Chiral Rabi model with a Stark term and a Kerr term: bounds on ⟨a†²a²⟩

A doublet (σz = ±1, σ₊ = σ₋† = |↑⟩⟨↓|) couples to untruncated oscillators a and b. In units of a's quantum,
H = a†a + 1.25b†b + 0.1σz + 0.5σz a†a + 0.5a†²a² + (aσ₊ + a†σ₋) + (b†σ₊ + bσ₋).
Enclose ⟨a†²a²⟩ in the lowest of the states that H connects to |0,0,↓⟩ (no quanta in a, none in b).

Bounds are rounded outwards (lower ones down, upper ones up), and pivots are rounded down. Widths come from the printed numbers.

aσ₊ annihilates |0,0,↓⟩, and b†σ₊ and a†σ₋ alternately generate |0,0,↓⟩, |0,1,↑⟩, |1,1,↓⟩, |1,2,↑⟩, |2,2,↓⟩, …. In this chain d(n) = ⟨n|H|n⟩ and β(n) = ⟨n−1|H|n⟩², counting sites from 0.
|j,j,↓⟩: d(2j) = j + 1.25j − 0.1 − 0.5j + 0.5j(j−1) = 0.5j² + 1.25j − 0.1, β(2j) = j.
|j,j+1,↑⟩: d(2j+1) = j + 1.25(j+1) + 0.1 + 0.5j + 0.5j(j−1) = 0.5j² + 2.25j + 1.35, β(2j+1) = j+1.
Thus d = −0.1, 1.35, 1.65, 4.1, 4.4, 7.85, 8.15, 12.6, … and β = 0, 1, 1, 2, 2, 3, 3, 4, ….

The lowest state is a trial state for H + εa†²a², whose lowest level therefore obeys E(ε) ≤ E(0) + ε⟨a†²a²⟩. So E(0) is needed from above, and E(±ε) from below. The state ψ = (200, −127, 66, −21, 6, −1) has Σψ² = 60963 and Σdψ² = −4000 + 21774.15 + 7187.4 + 1808.1 + 158.4 + 7.85 = 26935.9, and the links subtract 2(25400√1 + 8382√1 + 1386√2 + 126√2 + 6√3) ≥ 71861.3, so ⟨H⟩ ≤ (26935.9 − 71861.3)/60963 ≤ −0.7369. Its own value of a†²a², (72 + 2)/60963 ≈ 0.00121, is no bound.

For ε = 0.05, d(2j) = 0.55j² + 1.2j − 0.1 and d(2j+1) = 0.55j² + 2.2j + 1.35. For any weight q > 0, a link can lower the energy by at most qψ(n)² + (β/q)ψ(n−1)², by a completed square. So H ≥ diag R, with R(n) = d(n) − q(n) − β(n+1)/q(n+1) and q(0) = 0. The weights q(2j) = 2j and q(2j+1) = 2(j+1) give
R(2j) = 0.55j² + 1.2j − 0.1 − 2j − 0.5 = 0.55j² − 0.8j − 0.6,
R(2j+1) = 0.55j² + 2.2j + 1.35 − 2(j+1) − 0.5 = 0.55j² + 0.2j − 1.15.
Beyond site 5, R(n) ≥ R(6) = 1.95 ≥ x = −0.737, so there the pivots of H − x, eliminated inwards by p(n) = d(n) − x − β(n+1)/p(n+1), are at least q(n). From q(6) = 6, rounding down:
p(5): 8.687 − 3/6 → 8.187
p(4): 5.237 − 3/8.187 → 4.8705
p(3): 4.837 − 2/4.8705 → 4.4263
p(2): 2.387 − 2/4.4263 → 1.9351
p(1): 2.087 − 1/1.9351 → 1.5702
p(0): 0.637 − 1/1.5702 → 0.0001
All are positive, so E(0.05) ≥ −0.737.

For ε = −0.05, d(2j) = 0.45j² + 1.3j − 0.1 and d(2j+1) = 0.45j² + 2.3j + 1.35. The same q gives R(2j) = 0.45j² − 0.7j − 0.6 and R(2j+1) = 0.45j² + 0.3j − 1.15. Beyond site 5, R(n) ≥ R(6) = 1.35 ≥ x = −0.7372, and from q(6) = 6:
p(5): 8.4872 − 3/6 → 7.9872
p(4): 5.0372 − 3/7.9872 → 4.6615
p(3): 4.8372 − 2/4.6615 → 4.4081
p(2): 2.3872 − 2/4.4081 → 1.9334
p(1): 2.0872 − 1/1.9334 → 1.5699
p(0): 0.6372 − 1/1.5699 → 0.0002
So E(−0.05) ≥ −0.7372.

Hence ⟨a†²a²⟩ ≥ (−0.737 + 0.7369)/0.05 = −0.002 (which is trivial) and ⟨a†²a²⟩ ≤ (−0.7369 + 0.7372)/0.05 = 0.006. With more digits in the energies, and ⟨a†²a²⟩ ≈ 0.00134 as the scale:
last site kept | ε | lower | upper | width/⟨a†²a²⟩
2 | ±0.1 | −0.30 | 0.30 | 448
2 | ±0.01 | −2.97 | 2.97 | 4433
2 | ±0.001 | −29.7 | 29.7 | 44328
5 | ±0.1 | 0.00113 | 0.00155 | 0.31
5 | ±0.01 | −0.0001 | 0.0028 | 2.2
5 | ±0.001 | −0.013 | 0.016 | 22
8 | ±0.1 | 0.00127 | 0.00142 | 0.11
8 | ±0.01 | 0.001335 | 0.001349 | 0.010
8 | ±0.001 | 0.0013409 | 0.0013432 | 0.0017

The curvature −E″(0) ≈ 0.0014 adds about 0.0014|ε| to the width at small ε, while errors in the energies are divided by |ε|. From the row with last site 8 and ε = ±0.001, 0.0013409 ≤ ⟨a†²a²⟩ ≤ 0.0013432.